Certified bond orders and spin densities of the anion of 2-azabutadiene in the Hubbard model

The neutral parent is C₃H₅N, with the SMILES C=CN=C. Its four heavy atoms, numbered in that order, have one π orbital each, and the three bonds are 1–2–3–4. The Hamiltonian is H = −t Σ hᵢⱼ + Σ εᵢnᵢ + U Σ nᵢ↑nᵢ↓, where hᵢⱼ = Σσ (c†ᵢσ cⱼσ + h.c.) hops along a bond. Here t = 1 and U = 1, so energies are in units of t. The site energy εᵢ is −0.5 on nitrogen 3, and 0 elsewhere.

Consider the lowest state of this finite lattice model with five π electrons and total spin S = Sᶻ = 1/2, or the equal mixture if there are several. We bound its expectation values of 12 local operators X, such as h₁₂, Sᶻ₄, n₂↑n₂↓ and S₁·S₂. A bond's order is ⟨hᵢⱼ⟩/2.

Bounds are rounded outwards (lower ones down, upper ones up). Ratios and percentages come from the printed numbers.

The Hückel levels are −1.828, −0.683, 0.547 and 1.464, so five free electrons leave an open shell, with one in the orbital at 0.547. Atom by atom, the frontier orbital is (0.54, −0.30, −0.38, 0.69) at 0.547. A numerical eigenvector of spin 1/2 over 24 determinants shows that the lowest doublet has ⟨H⟩ ≤ −3.0422, against −2.9950 for the best determinant found, a correlation energy of 0.0472. So that doublet's ⟨X⟩ lies between the least and greatest values over all moments that obey its ceiling on ⟨H⟩, make ⟨A†B⟩ a positive semidefinite matrix, and have ⟨A†Z⟩ = 0 for Z = Σnᵢ − 5 and the total Sᶻ − 1/2 and S⁺. Operators that lead to an impossible sector are set to annihilate the state. A and B run over 1, cᵢσ, nᵢ, nᵢ↑nᵢ↓, cᵢ↑cᵢ↓ and the spins Sᵢ and the families below, together with adjoints, spin-rotated images and i ↔ j.

level | added | moments | ⟨H⟩ ≥ | room under the ceiling | room/correlation energy | seconds for all X
1 | nᵢ↓cᵢ↑ on the 4 atoms | 126 | −3.0825 | 0.0403 | 85% | 1.1
2 | Sᶻᵢcⱼ↑ + S⁻ᵢcⱼ↓ on the 3 bonds | 200 | −3.0492 | 0.0070 | 15% | 2.3
3 | Sᶻᵢcₖ↑ + S⁻ᵢcₖ↓ on the 2 pairs i, k two bonds apart; c†ᵢσ cⱼσ′ and cᵢσ cⱼσ′ on the 3 bonds | 332 | −3.0440 | 0.0018 | 3.8% | 5.8
4 | stationarity conditions, ⟨[H, A†B]⟩ = 0, true of any eigenstate, for A and B of the form cᵢ↑ or nᵢ↓cᵢ↑ | 352 | −3.0432 | 0.0010 | 2.1% | 6.1

Each end of each interval on ⟨X⟩ has its own verified certificate.

X | free electrons | level 1 | level 2 | level 3 | level 4 | trial state
h₁₂ | 1.476 | [1.19, 1.63] | [1.347, 1.538] | [1.4004, 1.4961] | [1.4468, 1.4532] | 1.4508
h₂₃ | 1.099 | [0.85, 1.28] | [1.012, 1.187] | [1.0536, 1.1416] | [1.0939, 1.0992] | 1.0977
h₃₄ | 1.229 | [0.99, 1.44] | [1.098, 1.290] | [1.1476, 1.2443] | [1.1927, 1.1993] | 1.1962
h₁₂ − h₂₃ | 0.377 | [−0.03, 0.72] | [0.18, 0.51] | [0.2692, 0.4329] | [0.3489, 0.3579] | 0.3531
Sᶻ₁ | 0.146 | [0.05, 0.28] | [0.113, 0.210] | [0.1420, 0.1848] | [0.1612, 0.1649] | 0.1634
Sᶻ₂ | 0.044 | [−0.07, 0.14] | [−0.014, 0.065] | [0.0094, 0.0383] | [0.0227, 0.0244] | 0.0232
Sᶻ₃ | 0.072 | [−0.040, 0.144] | [0.022, 0.092] | [0.0405, 0.0698] | [0.0543, 0.0555] | 0.0547
Sᶻ₄ | 0.239 | [0.13, 0.34] | [0.211, 0.297] | [0.2379, 0.2780] | [0.2567, 0.2603] | 0.2587
n₂↑n₂↓ | 0.282 | [0.179, 0.380] | [0.231, 0.321] | [0.2540, 0.2986] | [0.2748, 0.2786] | 0.2773
n₃↑n₃↓ | 0.444 | [0.29, 0.54] | [0.380, 0.484] | [0.4069, 0.4590] | [0.4321, 0.4361] | 0.4347
S₁·S₂ | −0.195 | [−0.41, 0.35] | [−0.283, −0.193] | [−0.2592, −0.2151] | [−0.2397, −0.2358] | −0.2371
S₂·S₃ | −0.109 | [−0.45, 0.31] | [−0.161, −0.096] | [−0.1404, −0.1107] | [−0.1272, −0.1211] | −0.1241

Level 2 proves that bond 1–2 has a higher order than 2–3. Level 3 proves that the interaction lowers ⟨S₁·S₂⟩. Subtracting level 4's intervals of h₁₂ and h₂₃ would give [0.3476, 0.3593], 1.30 times as wide as bounding the difference itself. Stationarity narrows the intervals by 79% for S₂·S₃ up to 96% for Sᶻ₃.

A worse trial state raises the ceiling. At level 3 the interval for h₂₃ then grows like this:

ceiling raised by | room | interval | width/√room
0 | 0.0018 | [1.0536, 1.1416] | 2.1
0.002 | 0.0038 | [1.0329, 1.1614] | 2.1
0.005 | 0.0068 | [1.0104, 1.1826] | 2.1
0.03 | 0.0318 | [0.9044, 1.2776] | 2.1

From the first row to the third, the width goes as the room to the power 0.51, near the ½ expected if the least energy at fixed ⟨X⟩ is quadratic in ⟨X⟩.